The order of the levels of a potential that changes its power

In the continuum in three dimensions, H = −∇² + V(r) (ħ = 1, mass ½), with V(r) = 30r³/(1 + r). A level's label starts with its number of radial nodes plus one. In what order do the lowest levels come, and how short a proof does each step have?

Bounds are rounded outwards (lower ones down, upper ones up), and each staircase's heights away from the curve that it bounds, sometimes with an extra margin. Gaps between levels come from the printed numbers.

At a fixed energy ε, the reduced radial function obeys w″ = Qw, with Q = ℓ(ℓ + 1)/r² + (V − ε). By Sturm's theorem its zeros count the sector's levels below ε, and raising Q can only remove zeros. So a staircase above Q can prove that one level is below ε, and a staircase below Q that the next is above. The table lists consecutive levels from a validated integration, with the running number of states, not counting spin. It then gives the uncertified kinetic energy, the gap to the next level, between the middles of their intervals and relative to the lower one's kinetic energy, a separating ε, and the fewest steps found for the two staircases, with at most 60 each and round radii.

level | E between | states | ⟨T⟩ | gap | ε | steps
1s | 10.696 and 10.697 | 1 | 6.01 | 133% | 15 | 4 + 3
1p | 18.69 and 18.70 | 4 | 10.4 | 80% | 23 | 8 + 3
1d | 27.044 and 27.045 | 9 | 15.0 | 3.7% | – | none found
2s | 27.600 and 27.601 | 10 | 15.3 | 52% | 32 | 6 + 4
1f | 35.625 and 35.626 | 17 | 19.7 | 3.2% | – | none found
2p | 36.258 and 36.259 | 20 | 20.0 | 41% | 40 | 15 + 3
1g | 44.383 and 44.384 | 29 | 24.5 | 2.7% | – | none found
2d | 45.042 and 45.043 | 34 | 24.7 | 1.5% | – | none found
3s | 45.418 and 45.419 | 35 | 24.9 | – | – | –

Three of these pairs of staircases are written out below. On a step of height ±k², let a be k times its length. Then y = w′/w becomes k(y + k tanh a)/(k + y tanh a) for +k², and k(y − k tan a)/(k + y tan a) for −k². w starts at zero, and the last step adds a zero if it's entered with y < −k. A wall is an infinitely high step, which starts w at zero or ends the count. Each row gives the radius where a step ends, its height (proved in interval arithmetic), a, the new y and the zeros so far. The proof itself uses unrounded a and y.

For 1p < 23, Q = 2/r² − 23 + 30r³/(1 + r), and a staircase above Q must give at least one zero:
r | height | a | y | zeros
0.165 | wall | – | ∞ | 0
0.31 | 50.6 | 1.031 | 9.185 | 0
0.45 | −1.5 | 0.1715 | 3.903 | 0
0.81 | −11.1 | 1.199 | −1.160 | 0
0.99 | −6.3 | 0.4518 | −3.066 | 0
1.2 | 2 | 0.2970 | −7.100 | 0
1.65 | 28.6 | 2.407 | 6.003 | 1
∞ | wall | – | – | 1

For 1d > 23, Q = 6/r² − 23 + 30r³/(1 + r), and a staircase below Q must give no zeros:
r | height | a | y | zeros
0.44 | 9.76 | 1.375 | 3.551 | 0
1.2 | −5.15 | 1.725 | −2.001 | 0
∞ | 4.73 | – | k ≈ 2.175 | 0

For 2s < 32, Q = 30r³/(1 + r) − 32, and a staircase above Q must give at least two zeros:
r | height | a | y | zeros
0.45 | −30.1 | 2.469 | −6.886 | 0
0.94 | −19.1 | 2.141 | −0.02257 | 1
1.1 | −12.9 | 0.5747 | −2.358 | 1
1.3 | −3.3 | 0.3633 | −6.019 | 1
1.75 | 26.5 | 2.317 | 6.614 | 2
∞ | wall | – | – | 2

For 1f > 32, Q = 12/r² − 32 + 30r³/(1 + r), and a staircase below Q must give no zeros:
r | height | a | y | zeros
0.55 | 10.88 | 1.814 | 3.478 | 0
1.2 | −5.68 | 1.549 | −1.558 | 0
1.4 | −0.11 | 0.06633 | −2.297 | 0
∞ | 8.42 | – | k ≈ 2.902 | 0

For 2p < 40, Q = 2/r² − 40 + 30r³/(1 + r), and a staircase above Q must give at least two zeros:
r | height | a | y | zeros
0.093 | wall | – | ∞ | 0
0.17 | 191.3 | 1.065 | 17.56 | 0
0.24 | 29.4 | 0.3796 | 8.984 | 0
0.31 | −4.9 | 0.1550 | 5.287 | 0
0.38 | −18.5 | 0.3011 | 2.860 | 0
0.47 | −24.9 | 0.4491 | 0.3563 | 0
0.77 | −28.8 | 1.610 | −197.8 | 0
1.05 | −21.2 | 1.289 | 1.449 | 1
1.15 | −17.2 | 0.4147 | −0.3268 | 1
1.25 | −12.6 | 0.3550 | −1.701 | 1
1.35 | −7.4 | 0.2720 | −2.979 | 1
1.45 | −1.7 | 0.1304 | −4.497 | 1
1.6 | 8.1 | 0.4269 | −9.216 | 1
2 | 40.6 | 2.549 | 6.814 | 2
∞ | wall | – | – | 2

For 1g > 40, Q = 20/r² − 40 + 30r³/(1 + r), and a staircase below Q must give no zeros:
r | height | a | y | zeros
0.66 | 11.1 | 2.199 | 3.415 | 0
1.4 | −5.02 | 1.658 | −1.767 | 0
∞ | 4.5 | – | k ≈ 2.121 | 0